Relaxation rate of a birth–death process with stimulated and spontaneous emission

A count n = 0, 1, 2, … rises by one at rate b(n) = (n + 1) (stimulated and spontaneous emission) and falls by one at rate d(n) = 0.1n(n + 5) (recombination with an excess partner). Bound the generator's gap Δ, with no cut-off on n.

Bounds are rounded outwards (lower ones down, upper ones up), and the constant B in Hardy's inequality is rounded up. Percentages come from the printed bounds.

For any observable f, the differences f(n+1) − f(n) decay under a tridiagonal matrix whose row n is −d(n), a(n) = b(n) + d(n+1), −b(n+1). Constants drop out, so its lowest level is Δ. A positive trial vector with successive ratios v(n) gives Chen's Barta-type bound Δ ≥ inf κ(n), κ = a(n) − d(n)/v(n−1) − b(n+1)v(n).
With v = 1, κ = 0.2n − 0.4, and runs −0.4, −0.2, 0, 0.2, 0.4, 0.6, …. Its least value is at n = 0, and gives no bound.

From π(n+1)/π(n) = b(n)/d(n+1), the equilibrium π runs 0.039, 0.065, 0.093, 0.116, 0.129, 0.129, 0.117, 0.098, 0.075, 0.054, 0.036, 0.022, 0.013, 0.0073, 0.0038, …, with median 5. Hardy's inequality gives Δ ≥ 1/(4B), where B is the largest product of a tail's probability and the resistance Σ1/(πb) between it and the median. From the unrounded π, the largest on each side are 0.0390 × 40.7 for n ≤ 0 and 0.215 × 3.79 for n ≥ 8. So Δ ≥ 1/(4 × 1.59) ≥ 0.157.

To force κ ≥ x, take p(n) = b(n+1)v(n) from the pivots p(n) = a(n) − x − b(n)d(n)/p(n−1):
n | b | d | a | p at x = 0.47, rounded down | at 0.48, up
0 | 1 | 0 | 1.6 | 1.13 | 1.12
1 | 2 | 0.6 | 3.4 | 1.868 | 1.849
2 | 3 | 1.4 | 5.4 | 2.681 | 2.649
3 | 4 | 2.4 | 7.6 | 3.549 | 3.496
4 | 5 | 3.6 | 10 | 4.458 | 4.372
5 | 6 | 5 | 12.6 | 5.4 | 5.259
6 | 7 | 6.6 | 15.4 | 6.374 | 6.136
7 | 8 | 8.4 | 18.4 | 7.387 | 6.969
8 | 9 | 10.4 | 21.6 | 8.459 | 7.69
9 | 10 | 12.6 | 25 | 9.634 | 8.136
10 | 11 | 15 | 28.6 | 11 | 7.84
11 | 12 | 17.6 | 32.4 | 12.73 | 4.982
12 | 13 | 20.4 | 36.4 | 15.09 | −17.31
13 | 14 | 23.4 | 40.6 | – | –
As p(12) ≥ b(13), continue with v = 1. Then κ(13 + j) − 0.47 ≥ 0.2j + 1.73 ≥ 0, so Δ ≥ 0.47. The pivot −17.31 shows that a finite block has a level at or below 0.48, so Δ ≤ 0.48.

The same two tests, with x optimized:
pivots kept | tail v | Δ ≥ | Δ ≤ | width over the best upper bound | seconds
3 | 1 | none | 0.859 | – | 0.02
6 | 1 | 0.266 | 0.598 | 70% | 0.02
9 | 1 | 0.436 | 0.512 | 16% | 0.02
13 | 1 | 0.4717 | 0.4780 | 1.3% | 0.02
16 | 1 | 0.47343 | 0.47409 | 0.14% | 0.02
19 | 1 | 0.473564 | 0.473612 | 0.010% | 0.02
22 | 1 | 0.473571 | 0.473575 | <0.001% | 0.03

So 0.473571 ≤ Δ ≤ 0.473575, a width of under 0.001% of the upper bound. Hardy reaches 33% of that bound. The test function n has ⟨b⟩/Var n ≈ 6.195/8.988, about 1.46 times that bound (uncertified).